Weighted clusters for the spin-1/2 XXZ model in a field on the frustrated bilayer square-octagon lattice, J = (1, 1, 1, 1, 1), Δ = 0.5, h = 1.2

Spins 1/2 sit on the infinite frustrated bilayer square-octagon lattice. Its 2D cell has eight sites (A1 to A8), and A5(0,−1) is A5 shifted by (0,−1) cells. Each cell's 28 bonds form five symmetry classes:
class 1, J₁ = 1: A1–A2, A1–A8, A2–A5, A3–A4, A3–A7, A4–A6, A5–A8, A6–A7 (in a layer, making squares)
class 2, J₂ = 1: A1–A5(0,−1), A2–A8(−1,0), A3–A6(−1,0), A4–A7(0,1) (in a layer, making dimers)
class 3, J₃ = 1: A1–A7, A2–A3, A4–A5, A6–A8 (rungs, making dimers)
class 4, J₄ = 1: A1–A3, A1–A6, A2–A4, A2–A7, A3–A5, A4–A8, A5–A6, A7–A8 (diagonals between the layers, making squares)
class 5, J₅ = 1: A1–A4(0,−1), A2–A6(−1,0), A3–A8(−1,0), A5–A7(0,1) (diagonals between the layers, making dimers)
H = Σ J (SˣᵢSˣⱼ + SʸᵢSʸⱼ + Δ SᶻᵢSᶻⱼ) − h Σ Sᶻᵢ counts each bond once, with Δ = 0.5, h = 1.2 and ħ = 1. Bound the ground-state energy per site, e.

Bounds are rounded outwards (lower ones down, upper ones up). Gaps and percentages come from the printed numbers.

Let t₁, t₂, t₃, t₄, t₅ be the means of ⟨SˣSˣ + SʸSʸ⟩ over each class, z₁, z₂, z₃, z₄, z₅ those of ⟨SᶻSᶻ⟩ over each class and m that of ⟨Sᶻ⟩ over the sites. Then e = t₁ + 0.5 t₂ + 0.5 t₃ + t₄ + 0.5 t₅ + 0.5 z₁ + 0.25 z₂ + 0.25 z₃ + 0.5 z₄ + 0.25 z₅ − 1.2 m. Let each bond take the field (6/35)|J| from each end. One bond splits by its total Sᶻ, with levels −0.625, 0.375, −13/280, 83/280. Term by term, e ≥ −(7/2) × 0.625 = −2.1875.

Any state bounds e from above. These repeat a unit along the given cell vectors, perhaps with commuting or disjoint gates on top, so that interval arithmetic can evaluate them on the infinite lattice.
optimized unit | repeated by | e ≤
16 unentangled spins | (1,1) (1,−1) | −0.7097
16 spins with 56 commuting gates exp(−iθSᶻSᶻ), one a bond, in local axes | (1,1) (1,−1) | −0.7794
one 16-site cluster | (1,1) (1,−1) | −0.7703
one 16-site cluster joined by three 4-site gates | (1,1) (1,−1) | −0.7906

For Anderson's cluster bound, spread one cell's total couplings, 8 for t₁, 4 for t₂, 4 for t₃, 8 for t₄, 4 for t₅, 4 for z₁, 2 for z₂, 2 for z₃, 4 for z₄, 2 for z₅ and −9.6 for m, over the matching terms in a cluster, to make an operator W. Averaged over its symmetry copies, ⟨W⟩ = 8e in the ground state, so e ≥ λ/8 for its lowest eigenvalue λ. The weights can be tuned, and other terms added with weights that cancel over equivalent places, since neither changes that average. These are six of 50 clusters tried with tuned weights, each the best trade-off of bound and simplicity in its size range, except V, picked as a weaker contrast:
I, a tetrahedron with two of its eight neighbours: A1, A7, A4(0,−1), A5(0,−1), A2(0,−1), A3(0,−1)
II, a class-3 bond with its six neighbours: A1, A7, A4(0,−1), A5(0,−1), A2, A3, A6, A8
III, a class-3 bond with its six neighbours and two further sites: A1, A7, A4(0,−1), A5(0,−1), A2, A3, A6, A8, A4, A5
IV, a tetrahedron with its eight neighbours: A1, A2, A3, A7, A4, A5, A6, A8, A4(0,−1), A5(0,−1), A6(−1,0), A8(−1,0)
V, a class-3 bond with its six neighbours and four further sites: A1, A7, A4(0,−1), A5(0,−1), A2, A3, A6, A8, A4, A5, A1(0,1), A7(0,1)
VI, a class-3 bond with its six neighbours and six further sites: A1, A7, A4(0,−1), A5(0,−1), A2, A3, A6, A8, A4, A5, A2(1,0), A3(1,0), A6(−1,0), A8(−1,0)

The table has certified lower bounds on e, with the number of free weights in brackets. The gap is from a row's best bound to the best trial state's energy, relative to that energy's magnitude, 0.7906.
cluster | sites | bonds by class | equal weights | tuned weights | added pair terms | added three-site terms | gap | seconds
I | 6 | 2+2+3+2+2 | −1.0716 | −0.9524 (6) | none free | −0.9492 (14) | 20% | 0.4
II | 8 | 4+2+4+4+2 | −0.9972 | −0.8689 (6) | none free | −0.8688 (14) | 9.9% | 1
III | 10 | 8+2+5+8+2 | −0.9086 | −0.8565 (13) | −0.8492 (17) | −0.8484 (67) | 7.3% | 8
IV | 12 | 8+4+6+8+4 | −0.8944 | −0.8341 (14) | −0.8324 (18) | −0.8318 (106) | 5.2% | 16
V | 12 | 8+4+6+8+4 | −0.9151 | −0.8442 (6) | −0.8352 (10) | −0.8350 (32) | 5.6% | 7
VI | 14 | 8+6+7+8+6 | −0.9143 | −0.8268 (20) | −0.8233 (36) | not run | 4.1% | 29
On VI, tuned weights close 71% of the gap from −0.9143 and added pair terms 2.8%.

Number the sites of II from 1 to 8. Each row's terms share its weight evenly.
for | terms | equal weight | mean in a ground state of that W | tuned weight
t₁ | 1–5, 1–8, 2–6, 2–7 | 8 | −0.209 | 8
t₂ | 1–4, 2–3 | 4 | −0.209 | 4
t₃ | 1–2 | 1 | 0.190 | 0
t₃ | 3–4 | 1 | 0.099 | 1.3
t₃ | 5–6, 7–8 | 2 | 0.099 | 2.7
t₄ | 1–6, 1–7, 2–5, 2–8 | 8 | −0.209 | 8
t₅ | 1–3, 2–4 | 4 | −0.209 | 4
z₁ | 1–5, 1–8, 2–6, 2–7 | 4 | −0.109 | 4
z₂ | 1–4, 2–3 | 2 | −0.109 | 2
z₃ | 1–2 | 0.5 | 0.060 | 1.5
z₃ | 3–4 | 0.5 | 0.151 | 0.2
z₃ | 5–6, 7–8 | 1 | 0.151 | 0.3
z₄ | 1–6, 1–7, 2–5, 2–8 | 4 | −0.109 | 4
z₅ | 1–3, 2–4 | 2 | −0.109 | 2
m | 1, 2 | −2.4 | −0.173 | −6.2
m | 3, 4 | −2.4 | 0.391 | −1.1
m | 5, 6, 7, 8 | −4.8 | 0.391 | −2.3
Equal weights let m be −0.173 on site 1 but 0.391 on the equivalent site 3. Tuning gives these two terms the weights −3.1 and −0.55, and both means become 0.125 in a mixture of the tuned W's lowest states. For total Sᶻ = −1, 0, 1, 2, 3, W's lowest levels are −6.4916, −6.8614, −6.9511, −6.6677, −5.0373, and no other sector goes below the least of them. With these rounded weights, interval Cholesky factorization proves W ≥ −6.9511, so e ≥ −0.8689.

The best lower bound is the table's entry for VI with added pair terms, whose certificate isn't printed. So −0.8233 ≤ e ≤ −0.7906, which is 0.0809 to 0.1136 below the unentangled state's −0.7097. Diagonalizing 16 sites with periods (1,1) (1,−1) gives an uncertified −0.8193.
uncertified mean | optimum of cluster VI | best trial state | difference × coefficient in e
t₁ | −0.2532 | −0.2474 | 0.0058
t₂ | −0.2550 | −0.2403 | 0.0074
t₃ | 0.2247 | 0.2224 | −0.0012
t₄ | −0.2532 | −0.2474 | 0.0058
t₅ | −0.2550 | −0.2403 | 0.0074
z₁ | −0.0273 | −0.0215 | 0.0029
z₂ | −0.0258 | −0.0209 | 0.0012
z₃ | 0.0253 | 0.0276 | 0.0006
z₄ | −0.0273 | −0.0215 | 0.0029
z₅ | −0.0259 | −0.0209 | 0.0013
m | 0.1169 | 0.1180 | −0.0013
The last column adds up to 0.0328, which differs from cluster VI's gap of 0.0327 owing to rounding.

Retuning cluster IV, without added terms, at other values of h gives these bounds, beside some of its uncertified means:
h | e ≥ | m
0.45 | −0.7763 | 0.04
0.7 | −0.7907 | 0.07
0.95 | −0.8109 | 0.08
1.45 | −0.8663 | 0.15
1.7 | −0.9061 | 0.17
2.2 | −1.0007 | 0.23
Used as a trial state at another h, the original ground state has energy e + (−m)(h − 1.2), which can't be below that row's bound. Since e ≤ −0.7906, h = 2.2 gives m ≤ (−1.0007 + 0.7906)/(−1) ≤ 0.211 and h = 0.45 gives m ≥ (−0.7763 + 0.7906)/0.75 ≥ 0.019.